28 electrons in a three-dimensional parabolic dot

N = 28 electrons have H = Σ½(pᵢ² + rᵢ²) + ΣV(rᵢⱼ) on ℝ³, in oscillator units, with V = 1/r for each of 378 pair distances r. This is Hooke's atom with ω = 1 in atomic units. E is the ground-state energy.

Bounds are rounded outwards (lower ones down, upper ones up), and the constants in the tangent bound in the safe direction. Gaps come from the printed numbers.

Filling shells gives 2 × 1.5 + 6 × 2.5 + 12 × 3.5 + 8 × 4.5 = 96 for V = 0, of which 94.5 is internal. Keeping fractions x of the internal kinetic energy and y of the trap leaves 94.5√(xy).

Tangent: convexity in r² gives 1/r ≥ 3/(2 × 3.5) − r²/(2 × 3.5³). Over 378 pairs that uses 28 × 1/3.5³ ≤ 0.65307 of the trap, so E ≥ 1.5 + 94.5√0.34693 + 567/3.5, at least 219.16.

Pairs: give them 0.2 of the kinetic energy and 0.74 of the trap, as 0.4p²/28 + 0.74r²/56 + 1/r each. Its levels are certified to be at least 0.4708 if even and 0.4734 if odd, and the Young diagram [2¹⁴] allows the most even pairs, (378 − 168)/2 = 105. So E ≥ 1.5 + 94.5√(0.8 × 0.26) + 105 × 0.4708 + 273 × 0.4734 ≥ 223.27. Giving them everything, as Hall and Post do, yields 216.53.

Onsager: centre a countercharge 28 on the centre of mass, ρ = 0, filling a ball of radius 3.4. Its potential is at least 42(1 − ρ²/34.68)/3.4, and its self-energy is 470.4/3.4. Spreading each electron in a ball of radius 3.4/∛28 costs at most 0.9∛28/3.4. As field energy is positive, ΣV + 0.71240 × ½Σρᵢ² ≥ 1 × (207.529 − 22.506) up to rounding, so E ≥ 1.5 + 94.5√0.28760 + 185.023, at least 237.20.

From above, average the C(20, 8) determinants of least quanta at internal frequency Ω. By relative quanta q, with 1/r in units of √(Ω/2π):
q | pairs | ⟨1/r⟩ | product
0 | 5117/152 | 2 | 67.329
1 | 5607/38 | 4/3 | 196.737
2 | 3687/76 | 7/6 | 56.599
3 | 2010/19 | 1 | 105.789
4 | 2985/152 | 11/12 | 18.002
5 | 819/38 | 5/6 | 17.961
6 | 49/38 | 25/32 | 1.007
The sum is 463.424, so the energy is 1.5 + 47.25(Ω + 1/Ω) + 184.879√Ω, and Ω = 0.52 gives E ≤ 250.26.

Relative to the shift 250.26 − 96, the gaps are 20% for the tangent, 17% for pairs and 8.5% for Onsager, so 237.20 ≤ E ≤ 250.26.

For other N:
N | free | tangent point | tangent bound | radius | Onsager | Ω | upper
14 | 39 | 2.95 | 73.05 | 2.9 | 76.33 | 0.61 | 81.81
27 | 91.5 | 3.45 | 206.77 | 3.4 | 223.38 | 0.52 | 235.89
29 | 100.5 | 3.5 | 231.81 | 3.45 | 251.30 | 0.51 | 264.93
56 | 238 | 4.2 | 668.35 | 4.1 | 745.26 | 0.43 | 775.30